Testing a 2-RDM bound against second-order perturbation theory: two C–H σ bonds of 1,2-difluoroethane with its C3–H7 and C3–H8 bonds stretched to 1.95 Å

1,2-difluoroethane (C₂H₄F₂, SMILES FCCF, with its heavy atoms numbered from the left), with its C3–H7 and C3–H8 bonds stretched from 1.09 to 1.95 Å. We keep 4 electrons in 4 delocalized RHF/6-31G orbitals, named by their main parts, and freeze the other 30. Filled in the mean field: 1 = σ(C3–H7) + σ(C3–H8), 2 = σ(C3–H7) − σ(C3–H8). Empty: 3 = σ*(C3–H7) + σ*(C3–H8), 4 = σ*(C3–H7) − σ*(C3–H8).

H = Σ h_pq E_pq + ½ Σ (pq|rs)(E_pq E_rs − δ_qr E_ps), where E_pq = a_p†a_q + b_p†b_q, and a and b annihilate up and down electrons. Our bounds are for this finite model, defined by these rounded integrals, with h_pq = h_qp, (pq|rs) = (qp|rs) = (rs|pq) and all others zero. All energies are in millihartree.
h11 = −1661, h22 = −1418, h33 = −1292, h44 = −1267, h13 = −202, h24 = −146
(11|11) = 462, (11|22) = 374, (11|33) = 415, (11|44) = 409, (22|22) = 363, (22|33) = 369, (22|44) = 380, (33|33) = 417, (33|44) = 392, (44|44) = 454
(12|12) = 95, (13|13) = 122, (14|14) = 45, (23|23) = 89, (24|24) = 110, (34|34) = 94
(11|13) = 102, (11|24) = 59, (22|13) = 18, (22|24) = 19, (33|13) = 43, (33|24) = 8, (44|13) = 70, (44|24) = 82
(12|14) = −10, (12|23) = −64, (12|34) = 88, (13|24) = 94, (14|23) = 50, (14|34) = −20, (23|34) = −72

To see why a bound on the energy E of the lowest singlet is loose, we weaken the correlation. Let F = Σ ε_p n_p, where ε is the diagonal of the Fock matrix, and replace H by F + λ(H − F). Does the bound get the energy right to second order in λ, and which conditions make it do so? The variational 2-RDM (two-electron reduced density matrix) lower bound, or bootstrap, is a semidefinite program. Its unknowns are the one- and two-body moments (expectation values), and it minimizes ⟨H⟩ under conditions that the true state meets. The moments that it finds, the minimizer, need not be those of any state. They can be taken real, and averaged over spin rotations and the changes of orbitals' signs that leave H unchanged. We start with the sum rules ⟨N⟩ = 4, ⟨E_pq N⟩ = 4⟨E_pq⟩ and ⟨S²⟩ = 0, and with ⟨O†O⟩ ≥ 0 for every O that removes two electrons (the P condition), adds two (Q) or moves one (G). At each step we try further conditions, shortlist them by their results, and from that list keep the cheapest that gains at least two thirds as much as the best, as λ → 0 when we aim at weak coupling and otherwise at λ = 1. But if we aim at weak coupling and some get the second order right, we keep the cheapest of those.

For orbital 1, say, α1 = a1†a1, β1 = b1†b1, α1′ = 1 − α1, n1 = E11, m1 = 2 − n1, S1 is its spin, and z1 and s1 project on zero and single occupation. A configuration lists the number of electrons in each orbital. The upper bound comes from a trial state, here the lowest singlet eigenvector, at −4124.241. Its main configurations, with their weights rounded down, are 2200 85.3%, 1111 6.0%, 2020 2.7%, 0220 2.3%, 2002 2.2%, 0022 0.46%. Numbers are computed in floating point unless they are called proved. Proved bounds are rounded outwards. Unproved energies and gains can be off by 1 in their last digit, as we round them so that they add up. Working uses the printed numbers, an expectation value given without working uses the unrounded moments, and a 0 may be a small number rounded.

The ε_p = h_pp + Σ_i [2(pp|ii) − (pi|pi)], summed over filled i, are −546, −402, 65 and 156. The mean-field determinant has ⟨H⟩ = −4027.
Second-order perturbation theory lowers the energy by λ² times the sum over excitations of a squared matrix element divided by the rise in F. That is 4(94² − 94·50 + 50²)/1169 ≈ 22.71 for 12→34, 122²/1222 ≈ 12.18 for 11→33, 110²/1116 ≈ 10.84 for 22→44, 89²/934 ≈ 8.48 for 22→33, 45²/1404 ≈ 1.44 for 11→44 and under 0.01 for the rest, which add up to 55.65.

At λ = 1, ½ and ¼, the lowest singlet's energy less the determinant's, divided by λ², is −97.241, −70.479 and −62.112. The gaps that P, Q and G leave, divided by λ², are 2.265, 0.798 and 0.467. Their limit as λ → 0 comes from another semidefinite program, for the first- and second-order changes in the moments, and is 0.331. It isn't zero, so P, Q and G get even the second-order energy wrong.

Step 1. We aim at weak coupling, and look at λ = ¼, with the lowest eigenvector there as the trial state. We show a few of the moments, rounded, in units of 10⁻⁶. We mostly pick ones that differ a lot from the trial state's, or that a test below depends on.
moment | meaning | trial state | minimizer
m2 | holes in orbital 2 | 4505 | 4515
z2 | orbital 2 empty | 1488 | 1623
m1n4 | holes in orbital 1 times electrons in orbital 4 | 1878 | 2075
S1·S2 | spin correlation of orbital 1 and orbital 2 | −892 | −720
S3·S4 | spin correlation of orbital 3 and orbital 4 | −892 | −720
E31² | a pair from orbital 1 to orbital 3 | −54468 | −57042
E42² | a pair from orbital 2 to orbital 4 | −53541 | −56357
Against the trial state, the minimizer changes the terms of H that move no electrons by +0.030. Among the others, it saves most on moving a pair from orbital 1 to orbital 3 (−0.078), then a pair from orbital 2 to orbital 4 (−0.077), then a pair from orbital 1 to orbital 4 (−0.064).

To leading order, a double excitation's probability is the square of its amplitude, the moment that moves two electrons from given filled to given empty spin orbitals. So the sum of those squares, divided by half the number of excited electrons, should be at most 1 to that order. It is 0.997 in the trial state and 1.007 in the minimizer, which gets more amplitude than it pays for in excited electrons.

To find the numbered tests, we scan thousands of simple inequalities at the minimizer, and pick a few that it breaks, favouring short ones with a large estimated gain.

(1) The spin of orbital 3 can couple to orbital 2 only while that holds one electron, and S2·S3 is −¾ in a singlet and ¼ in a triplet. So S2·S3 ≤ ¼ s2.
⟨¼ s2 − S2·S3⟩ = ¼(1269) − 357 ≈ −40, which is impossible. The trial state gives 16.6.

Erdahl's T2 condition is ⟨O†O + OO†⟩ ≥ 0 for any sum O of products of a creator followed by two annihilators. The three-body terms cancel.
(2) This tests the amplitude for moving two electrons from orbitals 2 and 3 to orbitals 1 and 4 with the T2 operators u = b2†a2a3 and v = b2†a1a4, writing (u,v) for ⟨u†v + vu†⟩.
(u,u) = ⟨α2β2′α3 + α2′β2α3′⟩ = ⟨α2′ − α2′β2′ − α2′α3 + β2′α3⟩ = 2258 − 1623 − 1050 + 1288 = 873
(v,v) = ⟨α1β2′α4 + α1′β2α4′⟩ = ⟨α1′ − α1′β2′ − α1′α4 + β2′α4⟩ = 1620 − 610 − 396 + 945 = 1559
(u,v) = ⟨a1†a4†a3a2⟩ = −1200
For O = 5u + 4v, (O,O) = 25(873) + 16(1559) + 40(−1200) = −1231, which is impossible. The trial state gives 84.

T1 is like T2, but for products of three annihilators. T2′ extends T2 by letting each of its two squares add its own single annihilators, on any of the same orbitals, to O. Braces limit O to some orbitals. Three sets in braces give the orbitals for each of O's three factors. Doublet or quartet limits O to that spin. We can ask that a few orbitals have a positive reduced density matrix, with only the electron numbers and spins that the other orbitals can complete. Its higher moments are new unknowns, shared with any other condition on those orbitals.
A condition's cost is its number of Lagrange multipliers: one for an equation or inequality, and r(r + 1)/2 for each spin block with r rows, which makes 424 for P, Q and G.
Several candidates are chosen in advance, with each factor on all the filled or all the empty orbitals. They include two blocks of T2′ that we already expect, together, to get the second order right. To search for good orbitals for another condition, we estimate the gains of many choices at the λ that we look at, solve with up to three of the most promising, and list the best at that λ. Other candidates may just take the orbitals of a numbered test. In all we solve with 20 conditions, and list 13.
condition | cost | gap/λ² at 1 | at ½ | at ¼ | as λ → 0
(2) with any coefficients | 3 | 2.253 | 0.651 | 0.258 | 0.145
density matrix of {2,3} | 15 | 2.265 | 0.791 | 0.442 | 0.295
T1 on {2,3,4} | 37 | 2.216 | 0.749 | 0.426 | 0.292
T1 on {1,2}{1,2}{3,4} | 39 | 2.071 | 0.609 | 0.182 | 0.083
T2 on {1,2}†{3,4}{3,4} | 39 | 2.265 | 0.798 | 0.467 | 0.331
quartet T2 on {2,3,4} | 45 | 1.399 | 0.622 | 0.317 | 0.199
density matrix of {2,3,4} | 78 | 1.113 | 0.555 | 0.190 | 0.000
T2′ on {3,4}†{1}{3,4} | 115 | 2.168 | 0.750 | 0.427 | 0.293
T2′ on {1,2}†{3,4}{3,4} | 139 | 2.220 | 0.746 | 0.287 | 0.054
T2′ on {3,4}†{1,2}{1,2} | 139 | 2.158 | 0.723 | 0.292 | 0.092
T2 on {3,4}†{1,2}{3,4} | 172 | 2.081 | 0.591 | 0.172 | 0.083
doublet T1 | 210 | 0.178 | 0.054 | 0.014 | 0.000
T2′ on {1,2}†{3,4}{3,4} plus T2′ on {3,4}†{1,2}{1,2} | 278 | 2.158 | 0.721 | 0.286 | 0.000
The cheapest that gets the second order right, to these digits, is the density matrix of {2,3,4}. We keep the density matrix of {2,3,4}.

Step 2. We aim at full strength, and look at λ = 1. The unit is now 10⁻⁴.
moment | meaning | trial state | minimizer
m1n3 | holes in orbital 1 times electrons in orbital 3 | 1773 | 1842
S1·S2 | spin correlation of orbital 1 and orbital 2 | −446 | −397
S3·S4 | spin correlation of orbital 3 and orbital 4 | −446 | −394
E21² | a pair from orbital 1 to orbital 2 | 670 | 763
E31² | a pair from orbital 1 to orbital 3 | −3035 | −3271
Against the trial state, the minimizer changes the terms of H that move no electrons by +0.53. Among the others, it saves most on moving a pair from orbital 1 to orbital 3 (−2.87), then a pair from orbital 2 to orbital 4 (−1.83).

(3) This tests the amplitude for moving a pair from orbital 1 to orbital 2 with the T1 operators u = a2b2a3, v = a1b1a3 and w = a3a4b4.
(u,u) = ⟨α2β2α3 + α2′β2′α3′⟩ = ⟨α3 + α2′β2′ − α2′α3 − β2′α3⟩ = 873 + 591 − 453 − 498 = 513
(v,v) = ⟨α1β1α3 + α1′β1′α3′⟩ = ⟨α3 + α1′β1′ − α1′α3 − β1′α3⟩ = 873 + 350 − 498 − 423 = 302
(w,w) = ⟨α3α4β4 + α3′α4′β4′⟩ = ⟨1 − α3 − α4 − β4 + α3α4 + α3β4 + α4β4⟩ = 10000 − 873 − 643 − 643 + 78 + 340 + 364 = 8623
(u,v) = ⟨a2†b2†b1a1⟩ = 381
(u,w) = ⟨a4†b4†b2a2⟩ = −1595
(v,w) = ⟨a4†b4†b1a1⟩ = −679
For O = 9u − 8v + w, (O,O) = 81(513) + 64(302) + 8623 − 144(381) + 18(−1595) − 16(−679) = −3206, which is impossible. The trial state gives 958.

We solve with 8 conditions, and list 6.
condition | cost | gap/λ² at 1 | at ½ | at ¼ | as λ → 0
(3) with any coefficients | 6 | 0.948 | 0.536 | 0.186 | 0.000
T1 on {1,2}{3,4}{3,4} | 39 | 1.061 | 0.388 | 0.076 | 0.000
T2′ on {3,4}†{1,2}{1,2} | 139 | 1.113 | 0.555 | 0.190 | 0.000
T2′ on {2,4}†{2}{1,3} | 146 | 1.040 | 0.406 | 0.144 | 0.000
T2 on {1,2}†{1,2}{3,4} | 172 | 0.998 | 0.412 | 0.084 | 0.000
T2 on {2,4}†{1,3}{2,4} | 172 | 0.820 | 0.264 | 0.052 | 0.000
We keep T2 on {2,4}†{1,3}{2,4}.

Step 3. We aim at full strength, and look at λ = 1.
moment | meaning | trial state | minimizer
m2n3 | holes in orbital 2 times electrons in orbital 3 | 1918 | 1867
S1·S3 | spin correlation of orbital 1 and orbital 3 | −92 | −122
S2·S4 | spin correlation of orbital 2 and orbital 4 | −81 | −106
E31² | a pair from orbital 1 to orbital 3 | −3035 | −3150
E41E23 | electrons from orbital 1 to orbital 4 and from orbital 3 to orbital 2 | 422 | 354
Against the trial state, the minimizer changes the terms of H that move no electrons by +1.43. Among the others, it saves most on moving a pair from orbital 1 to orbital 3 (−1.41), then two electrons from orbitals 1 and 2 to orbitals 3 and 4 (−1.00), then two electrons from orbitals 1 and 3 to orbitals 2 and 4 (−0.96).

(4) This tests the amplitude for moving a pair from orbital 2 to orbital 3 with the T2 operators u = b3†a2a4, v = b4†a1a4 and w = b2†a3a4.
(u,u) = ⟨α2β3′α4 + α2′β3α4′⟩ = ⟨α4 + α2′β3 − α2′α4 − β3α4⟩ = 636 + 493 − 484 − 345 = 300
(v,v) = ⟨α1α4β4′ + α1′α4′β4⟩ = ⟨α4 − α1′α4 + α1′β4 − α4β4⟩ = 636 − 203 + 256 − 325 = 364
(w,w) = ⟨β2′α3α4 + β2α3′α4′⟩ = ⟨1 − β2′ − α3 − α4 + β2′α3 + β2′α4 + α3α4⟩ = 10000 − 873 − 879 − 636 + 493 + 414 + 52 = 8571
(u,v) = ⟨−a2†b4†b3a1⟩ = 306
(u,w) = ⟨−a3†b3†b2a2⟩ = 1545
(v,w) = ⟨−a3†b4†b2a1⟩ = 1311
For O = 8u − 3v − w, (O,O) = 64(300) + 9(364) + 8571 − 48(306) − 16(1545) + 6(1311) = −495, which is impossible. The trial state gives 23.

We solve with 9 conditions, and list 7.
condition | cost | gap/λ² at 1 | at ½ | at ¼ | as λ → 0
(4) alone | 1 | 0.663 | 0.264 | 0.052 | 0.000
T1 on {1,2}{1,2}{3,4} | 39 | 0.797 | 0.264 | 0.052 | 0.000
T1 on {1,2}{3,4}{3,4} | 39 | 0.817 | 0.264 | 0.051 | 0.000
T2 on {1,2}†{1,2}{3,4} | 172 | 0.797 | 0.264 | 0.052 | 0.000
density matrices of {1,2,3}, {1,2,4} and {1,3,4} | 234 | 0.614 | 0.180 | 0.028 | 0.000
T2′ on {1,2}†{1,2}{3,4} | 336 | 0.797 | 0.264 | 0.052 | 0.000
T2 on {1,2,4}†{2,4}{1,2,4} | 345 | 0.686 | 0.251 | 0.050 | 0.000
We keep (4) alone.

Step 4. We aim at full strength, and look at λ = 1.
moment | meaning | trial state | minimizer
m1n3 | holes in orbital 1 times electrons in orbital 3 | 1773 | 1803
S1·S3 | spin correlation of orbital 1 and orbital 3 | −92 | −118
S2·S4 | spin correlation of orbital 2 and orbital 4 | −81 | −104
E41E23 | electrons from orbital 1 to orbital 4 and from orbital 3 to orbital 2 | 422 | 355
E41E32 | electrons from orbital 1 to orbital 4 and from orbital 2 to orbital 3 | −1921 | −1704
Against the trial state, the minimizer changes the terms of H that move no electrons by +1.16. Among the others, it saves most on moving two electrons from orbitals 1 and 2 to orbitals 3 and 4 (−1.33), then a pair from orbital 1 to orbital 3 (−1.07), then a pair from orbital 2 to orbital 4 (−0.67).

(5) This tests the amplitude for moving an electron from orbital 1 to orbital 3 with the T1 operators u = b1a3a4, v = a1b1a4 and w = a2a4b4.
(u,u) = ⟨β1α3α4 + β1′α3′α4′⟩ = ⟨β1′ − β1′α3 − β1′α4 + α3α4⟩ = 28
(v,v) = ⟨α1β1α4 + α1′β1′α4′⟩ = ⟨α4 + α1′β1′ − α1′α4 − β1′α4⟩ = 493
(w,w) = ⟨α2α4β4 + α2′α4′β4′⟩ = ⟨α2′ − α2′α4 − α2′β4 + α4β4⟩ = 289
(u,v) = ⟨a3†a1β1′ − a3†a1α4⟩ = 102
(u,w) = ⟨a2†b4†b1a3⟩ = −59
(v,w) = ⟨−a2†b4†b1a1⟩ = −43
For O = 11u − 2v + 2w, (O,O) = 121(28) + 4(493) + 4(289) − 44(102) + 44(−59) − 8(−43) = −224, which is impossible. The trial state gives 307.

We solve with 8 conditions, and list 6.
condition | cost | gap/λ² at 1 | at ½ | at ¼ | as λ → 0
quartet T1 | 10 | 0.663 | 0.264 | 0.052 | 0.000
T1 on {1,2}{3,4}{3,4} | 39 | 0.663 | 0.264 | 0.051 | 0.000
density matrix of {1,3,4} | 78 | 0.579 | 0.239 | 0.042 | 0.000
T2′ on {1,2}†{3,4}{3,4} | 139 | 0.663 | 0.264 | 0.052 | 0.000
T2 on {3,4}†{1,2}{3,4} | 172 | 0.663 | 0.264 | 0.051 | 0.000
all of T1 | 220 | 0.177 | 0.052 | 0.013 | 0.000
We keep all of T1.

At λ = 1 the gap is now 0.177, and the error in the second-order energy has gone from 0.331 to 0.000. Leaving out each addition in turn would lose 0.001, 0.000, 0.000 and 0.486 at λ = 1. For comparison, P, Q and G would leave 0.178 with all of T1 at a cost of 220, or 0.011 with all of T2′ at a cost of 2928.

For the conditions that we kept, the Lagrange multipliers write H as a constant plus terms with nonnegative expectation values (a sum-of-squares certificate, too long to print). Rounding them and the trial state, checking in exact arithmetic and rounding the result outwards proves −4124.418 ≤ E ≤ −4124.240.
Evaluating the certificate in the trial state shows where the remaining gap is, rounded so as to add up: 0.023 in P, 0.034 in Q, 0.099 in G, 0.003 in T2 on {2,4}†{1,3}{2,4} and 0.018 in all of T1. The other conditions have under 0.001 each.